Sharing the kinetic energy among the terms of the potential −2/√r + r + r^(3/2)

In the continuum in three dimensions, H = −∇² + V(r) (ħ = 1, mass ½), with V(r) = −2/√r + r + r^(3/2). Bound the lowest level E for ℓ = 0, ℓ = 2 and ℓ = 4 by splitting H into three one-term problems. Errors, in brackets, are relative to the kinetic energy.

Bounds are rounded outwards (lower ones down, upper ones up), and the scaled levels ε are rounded down. Errors come from the printed numbers.

Give each term a share x of T = −∇². The lowest level of a sum is at least the sum of the lowest levels, which by scaling are 2^(4/3) ε/x^(1/3) for −2/√r, x^(1/3) ε for r and x^(3/7) ε for r^(3/2). Each ε is the level for coefficients of unit size. It depends on λ, where the centrifugal term is (λ² − ¼)/r². Validated node counts bound ε from below. The best shares make ⟨T⟩ equal in the pieces' own ground states. Next, λ²/r² can have its own shares y, so that a piece's kinetic part is proportional to x(−d²/dr² − 1/(4r²)) + yλ²/r², and its own λ is λ√(y/x). The best y make the pieces agree on ⟨1/r²⟩ too. Moments are uncertified, as is a piece's slack, which is its energy in the true state minus its lowest level. Errors are measured from the middle of the true level's interval.

For ℓ = 0, λ = 0.5, and the true level has 1.774749 < E < 1.774750, ⟨T⟩ ≈ 1.87 and ⟨1/r²⟩ ≈ 2.81. With ε = −0.438042, 2.3381 and 2.70809, equal shares give −1.5920 + 1.6211 + 1.6912, or E ≥ 1.720 (2.9%), and ⟨T⟩ ≈ 1.59, 1.62 and 2.17. Shares 0.296, 0.27 and 0.434 give −1.6562 + 1.5112 + 1.8937, or E ≥ 1.748 (1.4%), with ⟨T⟩ ≈ 1.87, 1.87 and 1.87, and ⟨1/r²⟩ ≈ 3.31, 2.69 and 2.58. With both kinds of share:
term | x | y | own λ | ε | level | ⟨1/r²⟩ | share of slack
−2/√r | 0.23 | 0.398 | 0.65773 | −0.40141 | −1.6509 | 2.83 | 74%
r | 0.29 | 0.242 | 0.45675 | 2.28921 | 1.5153 | 2.84 | 2%
r^(3/2) | 0.48 | 0.36 | 0.43301 | 2.60028 | 1.8985 | 2.84 | 24%
This sums to E ≥ 1.762 (0.68%), so y removes 52% of the error. The radial function exp(−½(r/b)²) has ⟨H⟩ ≈ 1.5/b² − 2.04553/√b + 1.12838b + 1.27846b^(3/2). At b = 0.898 that is 1.8601 − 2.1586 + 1.0133 + 1.0879, so E ≤ 1.803 (1.5%). The radial function exp(−½(r/b)^1.7) has ⟨H⟩ ≈ 1.109878/b² − 1.9201035/√b + 1.306549b + 1.606325b^(3/2). At b = 0.771 that is 1.867095 − 2.186742 + 1.007349 + 1.087464, so E ≤ 1.77517 (0.022%).

For ℓ = 2, λ = 2.5, and the true level has 6.241814 < E < 6.241815, ⟨T⟩ ≈ 3.28 and ⟨1/r²⟩ ≈ 0.387. With ε = −0.221506, 4.24818 and 5.70515, equal shares give −0.805 + 2.946 + 3.563, or E ≥ 5.70 (17%), and ⟨T⟩ ≈ 0.805, 2.95 and 4.58. Shares 0.116, 0.284 and 0.6 give −1.1445 + 2.7924 + 4.5834, or E ≥ 6.231 (0.33%), with ⟨T⟩ ≈ 3.29, 3.28 and 3.27, and ⟨1/r²⟩ ≈ 0.422, 0.389 and 0.381. With both kinds of share:
term | x | y | own λ | ε | level | ⟨1/r²⟩
−2/√r | 0.065 | 0.134 | 3.5895 | −0.181386 | −1.13677 | 0.386
r | 0.28 | 0.286 | 2.5266 | 4.27051 | 2.79382 | 0.387
r^(3/2) | 0.655 | 0.58 | 2.3525 | 5.49488 | 4.58358 | 0.387
This sums to E ≥ 6.2406 (0.037%), so y removes 89% of the error. The radial function r² exp(−½(r/b)^1.8) has ⟨H⟩ ≈ 2.675764/b² − 1.44015/√b + 2.060608b + 3.047876b^(3/2). At b = 0.904 that is 3.274243 − 1.514689 + 1.862790 + 2.619690, so E ≤ 6.24204 (0.0069%).

For ℓ = 4, λ = 4.5, and the true level has 9.8504479 < E < 9.8504480, ⟨T⟩ ≈ 4.60 and ⟨1/r²⟩ ≈ 0.189. With ε = −0.159171, 5.79442 and 8.45069, equal shares give −0.578 + 4.018 + 5.277, or E ≥ 8.71 (25%), and ⟨T⟩ ≈ 0.578, 4.02 and 6.79. Shares 0.0704, 0.272 and 0.6576 give −0.97136 + 3.75433 + 7.06116, or E ≥ 9.8441 (0.14%), with ⟨T⟩ ≈ 4.60, 4.60 and 4.60, and ⟨1/r²⟩ ≈ 0.200, 0.190 and 0.188. With both kinds of share:
term | x | y | own λ | ε | level | ⟨1/r²⟩
−2/√r | 0.036 | 0.0769 | 6.5769 | −0.126824 | −0.967848 | 0.189
r | 0.26 | 0.275 | 4.6280 | 5.8861 | 3.756806 | 0.189
r^(3/2) | 0.704 | 0.6481 | 4.3176 | 8.20723 | 7.061071 | 0.189
This sums to E ≥ 9.85002 (0.0093%), so y removes 93% of the error. The radial function r⁴ exp(−½(r/b)^1.8) has ⟨H⟩ ≈ 4.0162874/b² − 1.2468967/√b + 2.6791428b + 4.4694843b^(3/2). At b = 0.934 that is 4.6039546 − 1.2902000 + 2.5023194 + 4.0343886, so E ≤ 9.850463 (0.00033%).